The vertical singlet–triplet gap of BS⁻, by partitioning

BS⁻ has a bond of 1.69 Å, with z pointing from B to S. Ĥ is the Coulomb Hamiltonian of 10 electrons (12 more are frozen) in 8 orbitals: 5σ² 6σ² 2π⁴ 7σ² of Hartree–Fock (RHF) in aug-cc-pVDZ, and the 3 virtual combinations closest to the STO-3G space. Its rounded integrals define a finite-basis problem, not the continuum one. Energies are in mEh, with totals counted from E(RHF) = −422.223 Eh. The Fock levels are 5σ −727 (76% on S), 6σ −326 (67% on S), 2π −171 (83% on S), 7σ −114 (85% on B), 3π 447 (83% on B) and 8σ 821 (58% on B). Percentages are uncertified weights of orbitals on atoms and, below, of vectors in excitations i → a of the RHF determinant (only the largest are listed). The active orbitals are then relaxed to minimize the mean energy of the two states below (CASSCF), and keep their names.

Bound G = E(triplet) − E(singlet) between the lowest states of each spin in these orbitals (labels in C₂v), from growing sets of perturbatively selected configurations. Bounds are rounded outwards. Widths are taken from the printed bounds; other table entries, intermediate steps and diagnostics use unrounded values.

As an exception, the bounds on G come from the printed bounds on the two energies. The Ritz bound U is rounded up.

Each set starts from the heaviest configuration in its spin's lowest state, as found by an untimed diagonalization. The kept configurations give a Ritz bound U, with residual r. Replacing Ĥ's block among the others by anything smaller gives a lower bound, as a small Schur complement. Two choices are a flat floor q, and a scaled diagonal U + κ(D − U), with D each configuration's mean energy. The best q and κ are found from that whole block, and proved by Cholesky factorizations. For small r, the scaled bound is usually about U − e₂/κ, where e₂ = Σr²/(D − U) is the second-order correction.

The singlet (328 ¹A₁ states) starts from RHF's occupations. Its largest second-order terms are 24.5 (2π² → 3π²), 16.3 (6σ 2π → 3π 8σ) and 9.54 (2π 7σ → 3π 8σ). With a residual norm of 265.28 and q = 176, the flat bound is 89.65 − √(86.35² + 265.28²) ≈ −189.4.
kept | ms | U | ‖r‖ | q | flat bound | e₂ | κ | scaled bound | state that limits κ
1 | 13 | 3.4 | 265 | 176 | −189.4 | 80.2 | 0.43 | −130.4 | 78% 2π → 3π
4 | 12 | −12.8 | 231 | 179 | −171.8 | 52.3 | 0.46 | −108.9 | 78% 2π → 3π
13 | 12 | −33.5 | 176 | 188 | −142.4 | 26.7 | 0.50 | −84.0 | 76% 2π → 3π
33 | 15 | −54.0 | 94.9 | 510 | −75.2 | 5.74 | 0.65 | −64.3 | 15% 6σ² 2π² → 3π⁴
76 | 15 | −57.4 | 59.3 | 568 | −64.0 | 1.92 | 0.67 | −60.6 | 24% 2π² → 3π²
148 | 28 | −58.90 | 31.0 | 893 | −60.01 | 0.424 | 0.74 | −59.51 | 30% 6σ² 2π² → 3π⁴
With 76 kept, the scaled bound is 1.3 under the uncertified −59.328, and the flat one 4.7.

The triplet (384 ³B₁ states) starts from 7σ → 3π. Its largest second-order terms are 15.2 (2π² 7σ → 3π³), 14.0 (6σ 2π 7σ → 3π² 8σ) and 6.12 (6σ 2π → 3π²). With a residual norm of 239.22 and q = 240, the flat bound is 164.37 − √(75.63² + 239.22²) ≈ −86.6.
kept | ms | U | ‖r‖ | q | flat bound | e₂ | κ | scaled bound | state that limits κ
1 | 17 | 88.8 | 239 | 240 | −86.6 | 65.6 | 0.42 | −26.3 | 52% 2π 7σ → 3π²
12 | 16 | 69.0 | 188 | 257 | −48.4 | 37.6 | 0.48 | 2.1 | 71% 2π 7σ → 3π²
15 | 17 | 64.1 | 185 | 287 | −46.1 | 33.3 | 0.55 | 6.7 | 54% 2π 7σ → 3π²
41 | 17 | 42.7 | 110 | 296 | −15.6 | 8.54 | 0.59 | 27.6 | 64% 2π 7σ → 3π²
84 | 23 | 35.8 | 51.7 | 412 | 25.0 | 1.51 | 0.71 | 33.4 | 20% 6σ 2π → 3π²
177 | 37 | 34.56 | 22.9 | 456 | 33.10 | 0.251 | 0.73 | 34.19 | 34% 6σ 2π → 3π²
With 84 kept, the scaled bound is 0.90 under the uncertified 34.296, and the flat one 9.3. Ignoring the signs outside the kept 84, as Gershgorin's discs do, would cut κ from 0.71 to 0.07.

Factorizations show that no other symmetry of either spin in this space falls below its bound. Row by row, with the better lower bound, G lies in [−29.7, 219.2], [14.9, 177.9], [40.2, 148.1], [81.6, 107.0], [90.8, 96.4] and [93.09, 94.07]. The last is [2.533, 2.560] eV, with a width of 1.0% of the uncertified |G| = 93.62 mEh. In this space the singlet is lower, as row 2 is the first to show.

Varying B–S, with new orbitals and about 45% kept:
B–S | singlet | energy | triplet | energy | G
1.50 Å | ¹A₁, 94% RHF's occupations | [−21.44, −21.12] | ³B₁, 95% 7σ → 3π | [77.55, 77.76] | [98.67, 99.20]
1.69 Å | ¹A₁, 93% RHF's occupations | [−59.51, −58.90] | ³B₁, 92% 7σ → 3π | [34.19, 34.56] | [93.09, 94.07]
2.00 Å | ¹A₁, 90% RHF's occupations | [−36.0, −34.8] | ³B₁, 86% 7σ → 3π | [48.97, 49.68] | [83.77, 85.68]
2.30 Å | ¹A₁, 84% RHF's occupations | [9.3, 10.7] | ³B₁, 81% 7σ → 3π | [85.27, 86.19] | [74.57, 76.89]
2.70 Å | ¹A₁, 68% RHF's occupations | [63.5, 64.6] | ³A₁, 73% 2π → 3π | [102.6, 111.1] | [38.0, 47.6]

So G falls at each step from 1.50 Å to 2.70 Å.